Is the CCSD density matrix that of any state? CN₂O₃ (SMILES O=C=N[N+](=O)[O-]) with N1–N2 at 2.8 Å, (6e, 6o)

The model geometry is planar Cs, with these bond lengths in Å: C–O1 1.14; C–N1 1.20; N1–N2 1.38; N2–O2 1.18; N2–O3 1.19. Angles: O1–C–N1 180°, C–N1–N2 150°, O2–N2–N1 116°, O3–N2–N1 115°. Dihedral: C–N1–N2–O2 180°. From there N1–N2 is set to 2.8 Å, the pieces moving rigidly. H is the Coulomb Hamiltonian of 6 electrons in the 6 natural orbitals of a ¹A′ CASSCF/6-31G solution, with 19 inner orbitals (16 a′, 3 a″) kept full. This finite model is defined by its integrals in double precision, and its lower bounds say nothing about the continuum.

Orbitals (Cs labels; main atomic weights):
1 (a′): σ(N2–O3); O3 2p 55%, N2 2p 28%
2 (a″): π(N2–O3); O3 2p 67%, N2 2p 26%
3 (a′): mixed; N1 2p 38%, O2 2p 23%, N2 2p 15%
4 (a′): mixed; N1 2p 36%, O2 2p 23%, N2 2p 15%
5 (a″): π*(N–O); N2 2p 50%, O3 2p 32%
6 (a′): σ*(N2–O3); O3 2p 33%, N2 2p 31%, N2 2s 16%

The determinant Φ with occupations |222000⟩ lies at −370.7393 hartree. E is H's lowest singlet eigenvalue, in millihartree (mEh) from there, and −E will be called the correlation energy. Which positivity conditions do the CCSD moments break, and does that take the CCSD energy below E?

Energy bounds are rounded outwards (lower ones down, upper ones up), and the Hartree–Fock, MP2, CCSD and CCSD(T) energies towards E. The bounds' gaps, and the percentages that follow, come from the printed numbers.

⟨H⟩ is linear in the one- and two-electron density matrices (the moments), so its minimum under conditions that every state obeys is a lower bound, here certified in interval arithmetic. The minimizing moments are called the optimum. With annihilators a, occupations n = a†a and their total N, ⟨B†B⟩ ≥ 0 for any linear combination B of monomials aa (D), a†a† (Q) or a†a (G). For aaa (T1) or a†aa (T2), the three-electron terms cancel in ⟨B†B + BB†⟩ ≥ 0. The moments are spin-invariant, and obey the sum rules ⟨X(N − 6)⟩ = ⟨XS_z⟩ = 0 for X = 1 or a†a.

Full CI (95 ¹A′ functions) gives a state Ψ with the leading weights |222000⟩ 0.531, |220200⟩ 0.415, |202020⟩ 0.017, |200220⟩ 0.013, |112011⟩ 0.0065, |110211⟩ 0.0051. Ψ proves E ≤ −256.499 and is numerically exact, so a lower bound's gap to that is its own slack. MP2, CCSD (iterated from the CISD amplitudes) and CCSD(T) are floating-point values for the same H, on the restricted Hartree–Fock solution that Φ relaxes to. Its HOMO–LUMO gap is 0.18 hartree. In mEh from Φ, it lies at −3.818, MP2 at −176.580, CCSD at −251.352 and CCSD(T) at −259.581.

The CCSD moments are symmetrized matrix elements between its left (Λ) and right states. They obey the sum rules and give its energy, but since the two states differ, squares need not be positive. Like the optima, they are uncertified. In this selection, n with no arrow counts both spins, and S is an orbital's spin.
rounded mean of | Ψ | CCSD | DQG+T1+T2 | DQG
n₁ | 1.974 | 1.977 | 1.973 | 1.971
n₂ | 1.921 | 1.925 | 1.921 | 1.909
n₃ | 1.122 | 1.142 | 1.122 | 1.123
n₄ | 0.878 | 0.858 | 0.878 | 0.878
n₅ | 0.079 | 0.075 | 0.080 | 0.090
n₆ | 0.026 | 0.023 | 0.026 | 0.028
a†₄↑a†₄↓a₃↓a₃↑ | −0.493 | −0.493 | −0.492 | −0.494
a†₅↑a†₅↓a₂↓a₂↑ | −0.169 | −0.168 | −0.169 | −0.180
a†₆↑a†₆↓a₁↓a₁↑ | −0.069 | −0.068 | −0.070 | −0.081
S₂·S₅ | −0.010 | −0.008 | −0.009 | −0.007
S₁·S₆ | −0.008 | −0.008 | −0.008 | −0.008

An eigenvalue is the least value of a condition's mean square over B with coefficients of norm 1. For the CCSD moments:
condition | eigenvalue | its operator B
D | −0.00091 | 0.58 a₅↓a₄↑ − 0.58 a₅↑a₄↓ + 0.40 a₆↓a₅↑ − 0.40 a₆↑a₅↓ + …
Q | −0.00090 | 0.62 a†₂↑a†₃↓ − 0.62 a†₂↓a†₃↑ − 0.33 a†₁↑a†₂↓ + 0.33 a†₁↓a†₂↑ + …
G | −0.0023 | 0.39 a†₂↑a₅↑ + 0.39 a†₂↓a₅↓ − 0.37 a†₃↑a₆↑ − 0.37 a†₃↓a₆↓ + 0.35 a†₁↑a₄↑ + …
T1 | −0.0012 | 0.42 a₅↑a₄↓a₁↑ − 0.39 a₅↑a₄↓a₃↑ + 0.36 a₄↓a₄↑a₂↑ + 0.32 a₅↓a₄↑a₃↑ + 0.30 a₃↓a₃↑a₂↑ + …
T2 | −0.015 | 0.60 a†₃↓a₄↓a₄↑ − 0.44 n₄↓a₃↑ − 0.44 n₄↑a₃↑ + 0.34 n₃↓a₃↑ − 0.18 n₅↓a₃↑ + …

CCSD violates D, for example on orbitals 2 [π(N2–O3)], 3, 4 [mixed] and 5 [π*(N–O)]. Take B₁ = a₃↑a₂↑ and B₂ = a₅↑a₄↑.
rounded mean of | Ψ | CCSD
B₁†B₁ = n₂↑n₃↑ | 0.53870 | 0.53340
B₂†B₂ = n₄↑n₅↑ | 0.01686 | 0.00006
B₁†B₂ = a†₂↑a†₃↑a₅↑a₄↑ | −0.00909 | −0.01349
In the last column the cross term's size exceeds the Cauchy–Schwarz limit √(0.53340×0.00006) = 0.00566. For B = B₁ + 26B₂, ⟨B†B⟩ = 0.53340 + 676×0.00006 − 52×0.01349 = −0.12752, against 11.46338 in Ψ.

CCSD violates Q, for example on orbitals 2 [π(N2–O3)], 3, 4 [mixed] and 5 [π*(N–O)]. Take B₁ = a†₄↑a†₅↑ and B₂ = a†₂↑a†₃↑.
rounded mean of | Ψ | CCSD
B₁†B₁ = (1−n₄↑)(1−n₅↑) = 1 − n₄↑ − n₅↑ + n₄↑n₅↑ | 0.53858 | 0.53331
B₂†B₂ = (1−n₂↑)(1−n₃↑) = 1 − n₂↑ − n₃↑ + n₂↑n₃↑ | 0.01690 | 0.00010
B₁†B₂ = a₅↑a₄↑a†₂↑a†₃↑ = a†₂↑a†₃↑a₅↑a₄↑ | −0.00909 | −0.01349
In the last column the cross term's size exceeds the Cauchy–Schwarz limit √(0.53331×0.00010) = 0.00730. For B = B₁ + 26B₂, ⟨B†B⟩ = 0.53331 + 676×0.00010 − 52×0.01349 = −0.10057, against 11.49030 in Ψ.

CCSD violates G, for example on orbitals 2 [π(N2–O3)], 3, 4 [mixed] and 5 [π*(N–O)]. Take B₁ = a†₅↑a₃↑, B₂ = a†₅↓a₃↓ and B₃ = a†₂↑a₄↑.
rounded mean of | Ψ | CCSD
B₁†B₁ = n₃↑(1−n₅↑) = n₃↑ − n₃↑n₅↑ | 0.5394 | 0.5343
B₂†B₂ = n₃↓(1−n₅↓) = n₃↓ − n₃↓n₅↓ | 0.5394 | 0.5343
B₃†B₃ = (1−n₂↑)n₄↑ = n₄↑ − n₂↑n₄↑ | 0.0175 | 0.0011
B₁†B₂ = a†₃↑a₅↑a†₅↓a₃↓ = −a†₃↑a†₅↓a₅↑a₃↓ | 0.0007 | 0.0009
B₁†B₃ = a†₃↑a₅↑a†₂↑a₄↑ = a†₂↑a†₃↑a₅↑a₄↑ | −0.0091 | −0.0135
B₂†B₃ = a†₃↓a₅↓a†₂↑a₄↑ = a†₂↑a†₃↓a₅↓a₄↑ | −0.0209 | −0.0252
For B = B₁ + B₂ + 23B₃, the last column gives ⟨B†B⟩ = 0.5343 + 0.5343 + 529×0.0011 + 2×0.0009 − 46×0.0135 − 46×0.0252 = −0.1279, against 8.9577 in Ψ.

CCSD violates T1, for example on orbitals 3, 4 [mixed] and 6 [σ*(N2–O3)]. Take B₁ = a₆↑a₄↓a₄↑, B₂ = a₆↑a₃↓a₃↑ and B₃ = a₄↑a₃↓a₃↑ (braces are anticommutators).
rounded mean of | Ψ | CCSD
{B₁†, B₁} = n₄↑n₄↓n₆↑ + (1−n₄↑)(1−n₄↓)(1−n₆↑) = 1 − n₄↑ − n₄↓ − n₆↑ + n₄↑n₄↓ + n₄↑n₆↑ + n₄↓n₆↑ | 0.55671 | 0.55753
{B₂†, B₂} = n₃↑n₃↓n₆↑ + (1−n₃↑)(1−n₃↓)(1−n₆↑) | 0.43751 | 0.43789
{B₃†, B₃} = n₃↑n₃↓n₄↑ + (1−n₃↑)(1−n₃↓)(1−n₄↑) | 0.00125 | 0.00061
{B₁†, B₂} = [n₆↑ + (1−n₆↑)]a†₄↑a†₄↓a₃↓a₃↑ = a†₄↑a†₄↓a₃↓a₃↑ | −0.49278 | −0.49262
{B₁†, B₃} = [n₄↑ + (1−n₄↑)]a†₄↓a†₆↑a₃↓a₃↑ = a†₄↓a†₆↑a₃↓a₃↑ | 0.00385 | 0.00745
{B₂†, B₃} = [n₃↑n₃↓ − (1−n₃↑)(1−n₃↓)]a†₆↑a₄↑ = −(1 − n₃↑ − n₃↓)a†₆↑a₄↑ | −0.00392 | −0.00818
For B = 5B₁ + 6B₂ + 11B₃, the last column gives ⟨B†B + BB†⟩ = 25×0.55753 + 36×0.43789 + 121×0.00061 − 60×0.49262 + 110×0.00745 − 132×0.00818 = −0.04136, against 0.15862 in Ψ.

CCSD violates T2, for example on orbitals 2 [π(N2–O3)] and 3, 4 [mixed]. Take B₁ = a†₃↓a₄↓a₄↑, B₂ = n₂↑a₃↑ and B₃ = n₄↓a₃↑, with {B₁†, B₂} = 0.
rounded mean of | Ψ | CCSD
{B₁†, B₁} = (1−n₃↓)n₄↑n₄↓ + n₃↓(1−n₄↑)(1−n₄↓) = n₃↓ − n₃↓n₄↑ − n₃↓n₄↓ + n₄↑n₄↓ | 0.9943 | 0.9954
{B₂†, B₂} = n₂↑n₃↑ + n₂↑(1−n₃↑) | 0.9607 | 0.9624
{B₃†, B₃} = n₃↑n₄↓ + (1−n₃↑)n₄↓ | 0.4390 | 0.4292
{B₁†, B₃} = a†₄↓a₄↓a₃↑a†₄↑a†₄↓a₃↓ = −a†₄↑a†₄↓a₃↓a₃↑ | 0.4928 | 0.4926
{B₂†, B₃} = n₂↑n₃↑n₄↓ + n₂↑(1−n₃↑)n₄↓ = n₂↑n₄↓ | 0.4219 | 0.4289
For B = 5B₁ + 4B₂ − 10B₃, the last column gives ⟨B†B + BB†⟩ = 25×0.9954 + 16×0.9624 + 100×0.4292 − 100×0.4926 − 80×0.4289 = −0.3686, against 1.0967 in Ψ.

The lower bounds L are:
conditions | L | gap over −E | seconds
DQ | −632.419 | 147% | 0.03
DQG | −263.341 | 2.7% | 0.04
DQG+T1 | −258.835 | 0.91% | 0.08
DQG+T1+T2 | −257.024 | 0.20% | 0.4
Each comes with an identity ⟨H⟩ − L = a sum of squares, which holds for any moments that obey the sum rules. Split by condition, the certificates found give, in mEh:
certificate | moments | D | Q | G | T1 | T2 | rounding | ⟨H⟩ − L
DQ | Ψ | 198.773 | 177.146 | – | – | – | 0.001 | 375.920
DQ | CCSD | 201.660 | 179.407 | – | – | – | 0.000 | 381.067
DQG | Ψ | 0.858 | 0.529 | 5.453 | – | – | 0.002 | 6.842
DQG | CCSD | 0.717 | 0.676 | 10.596 | – | – | 0.000 | 11.989
DQG+T1 | Ψ | 0.179 | 0.117 | 1.501 | 0.537 | – | 0.002 | 2.336
DQG+T1 | CCSD | 0.195 | 0.404 | 5.427 | 1.457 | – | 0.000 | 7.483
DQG+T1+T2 | Ψ | 0.000 | 0.004 | 0.164 | 0.020 | 0.336 | 0.001 | 0.525
DQG+T1+T2 | CCSD | 0.000 | 0.089 | 0.863 | 0.110 | 4.609 | 0.001 | 5.672

CCSD is at least 5.147 mEh above E (about 2.0% of −E), although no state has its moments. DQG+T1 already shows that CCSD(T) is below E, and DQG+T1+T2 puts it at least 2.557 mEh below (about 1.0% of −E). MP2 is at least 79.919 mEh above E (about 31% of −E).